Local-energy lower bounds in the ¹S sector of charges −1, −1, +2 with masses 1, 1, 8

Particles 1, 2 and 3 have charges −1, −1, +2 and masses 1, 1, 8, and move in continuous space. The first two are identical, with spin ½. With ħ = 1,
H = p₁²/2 + p₂²/2 + p₃²/16 − 2/r₁ − 2/r₂ + 1/r₁₂,
where r₁ and r₂ are measured from particle 3 and p₃ = −p₁ − p₂.
The ¹S sector has L = 0, even parity and symmetry in the positions of 1 and 2. Its continuum starts at E∞ = −16/9, the 1s energy of the pair (1, 3), whose reduced mass is 8/9. Bound the bottom E₁ of its spectrum from below without knowing any higher level, with gaps relative to the binding energy B = E∞ − E₁.

Bounds and the final range are rounded outwards (lower ends down, upper ends up). Gaps come from the printed numbers.

Barta's inequality. Take φ = exp(−S), which needn't be normalizable. Writing ψ = φf gives ⟨H⟩ = ∫ |φ|² Σᵢ|∇ᵢf|²/(2mᵢ) + ⟨Hφ/φ⟩, so E₁ is at least the infimum of the local energy Hφ/φ = V + Σᵢ(ΔᵢS − |∇ᵢS|²)/(2mᵢ). The poles of the potential V cancel if S's slope in each distance is exactly that pair's reduced mass times its attraction, here (8/9) × 2 and −0.5 × 1. That gives S₀ = (16/9)r₁ + (16/9)r₂ − 0.5r₁₂ and, with θᵢ the angle at particle i,
Hφ/φ = −137/36 + (8/9) cos θ₁ + (8/9) cos θ₂ − (32/81) cos θ₃.
This is least on a straight line, since a stationary triangle would need all three cosines' coefficients to share a strict sign. With particle 1, 2 or 3 in the middle it is −1361/324, −1361/324 or −529/324, so E₁ ≥ −1361/324. Dropping the repulsion and p₃² gives −4, which is better. From above, 145 Hylleraas terms give E₁ ≤ −2.57043, which sets the scale B ≈ 0.7927.

Cubic corrections. Take S = S₀ + P/(ℓ² + r₁² + r₂²) with ℓ = 2, where the cubic P leaves those slopes unchanged wherever two particles meet. Hφ/φ is concave in P, so the best P solves a convex problem. Its terms were dropped one at a time, always the one least missed on a sample of triangles. The table admits them in the reverse order, and gives the best bound so far:
term added | E₁ ≥ | gap/B
r₁₂² | −1361/324 | 2.1
(r₁ + r₂)(r₁r₂ − r₁₂²) | −3.68 | 1.4
(r₁³ + r₂³) | −3.211 | 0.81
r₁₂³ | −3.202 | 0.80
[r₁r₂(r₁ + r₂ − r₁₂) + r₁₂(r₁² + r₂²)/2] | −3.041 | 0.59
(r₁² + r₂²) | −3.006 | 0.55
With all the terms, ℓ = 0.4 gives −3.156, ℓ = 0.8 gives −3.059 and ℓ = 4 gives −3.125.

Certificates. Clearing denominators turns Hφ/φ − E into a polynomial of degree 11, and its Bernstein coefficients are checked to be nonnegative on boxes of size and shape that cover all triangles, however large. With P's coefficients rounded, which can cost a little,
P = 0.69r₁₂² − 0.24(r₁ + r₂)(r₁r₂ − r₁₂²) proves E₁ ≥ −3.69;
P = 0.83r₁₂² − 0.36(r₁³ + r₂³) − 0.12(r₁ + r₂)(r₁r₂ − r₁₂²) proves E₁ ≥ −3.22;
P = 0.36(r₁² + r₂²) + 0.72r₁₂² − 0.79(r₁³ + r₂³) − 0.31r₁₂³ − 0.45(r₁ + r₂)(r₁r₂ − r₁₂²) + 0.55[r₁r₂(r₁ + r₂ − r₁₂) + r₁₂(r₁² + r₂²)/2] proves E₁ ≥ −3.014. On a few triangles, the local energy of S₀ compares as follows with that for the last P, whose three parts use the unrounded slopes:
r₁, r₂, r₁₂ | Hφ/φ for S₀ | S's three slopes | V | terms linear in S | quadratic term | Hφ/φ
0.7, 1.4, 0.7 | −4.20 | 1.75, 1.36, −0.188 | −2.86 | 3.35 | −3.17 | −2.68
0.7, 1.4, 1.4 | −2.90 | 1.75, 1.39, −0.0389 | −3.571 | 3.598 | −2.815 | −2.788
0.7, 3.5, 4.2 | −1.63 | 1.91, 0.997, −0.0415 | −3.19 | 3.34 | −2.26 | −2.11
1.4, 2.1, 2.8 | −2.32 | 1.62, 1.22, 0.0492 | −2.02 | 1.59 | −2.37 | −2.80
2.1, 2.8, 3.5 | −2.56 | 1.51, 1.16, 0.0672 | −1.38 | 0.99 | −2.18 | −2.57
2.8, 3.5, 0.7 | −4.20 | 1.57, 1.25, −0.307 | 0.14 | 0.20 | −2.70 | −2.36

What holds the cubic bound down at ℓ = 2. The dual optimum (uncertified) is a distribution over the triangles where Hφ/φ is least, here with r₁ ≤ r₂. Each row merges nearby triangles and shows the heaviest:
weight | r₁, r₂, r₁₂
53% | 1.19, 1.19, 2.04
27% | 0.469, 0.477, 0.008 (flat)
14% | infinitely large, as ≈ 0 : 1.00 : 1.00 (flat)
6% | ≈ 0, 0.952, 0.952 (flat)
< 1% | all others

Higher degrees. Take S = S₀ + P/(ℓ² + r₁² + r₂²)ⁿ, with P of degree 2n + 1 and ℓ from a coarse scan:
n | coefficients | ℓ | E₁ ≥ | gap/B | seconds
1 | 6 | 2 | −3.006 | 0.55 | 0.3
2 | 23 | 1 | −2.6456 | 0.095 | 1
3 | 55 | 1 | −2.5849 | 0.018 | 6
4 | 106 | 1 | −2.57346 | 0.0038 | 20
So −2.57346 ≤ E₁ ≤ −2.57043. The binding energy lies between 0.79265 and 0.79569.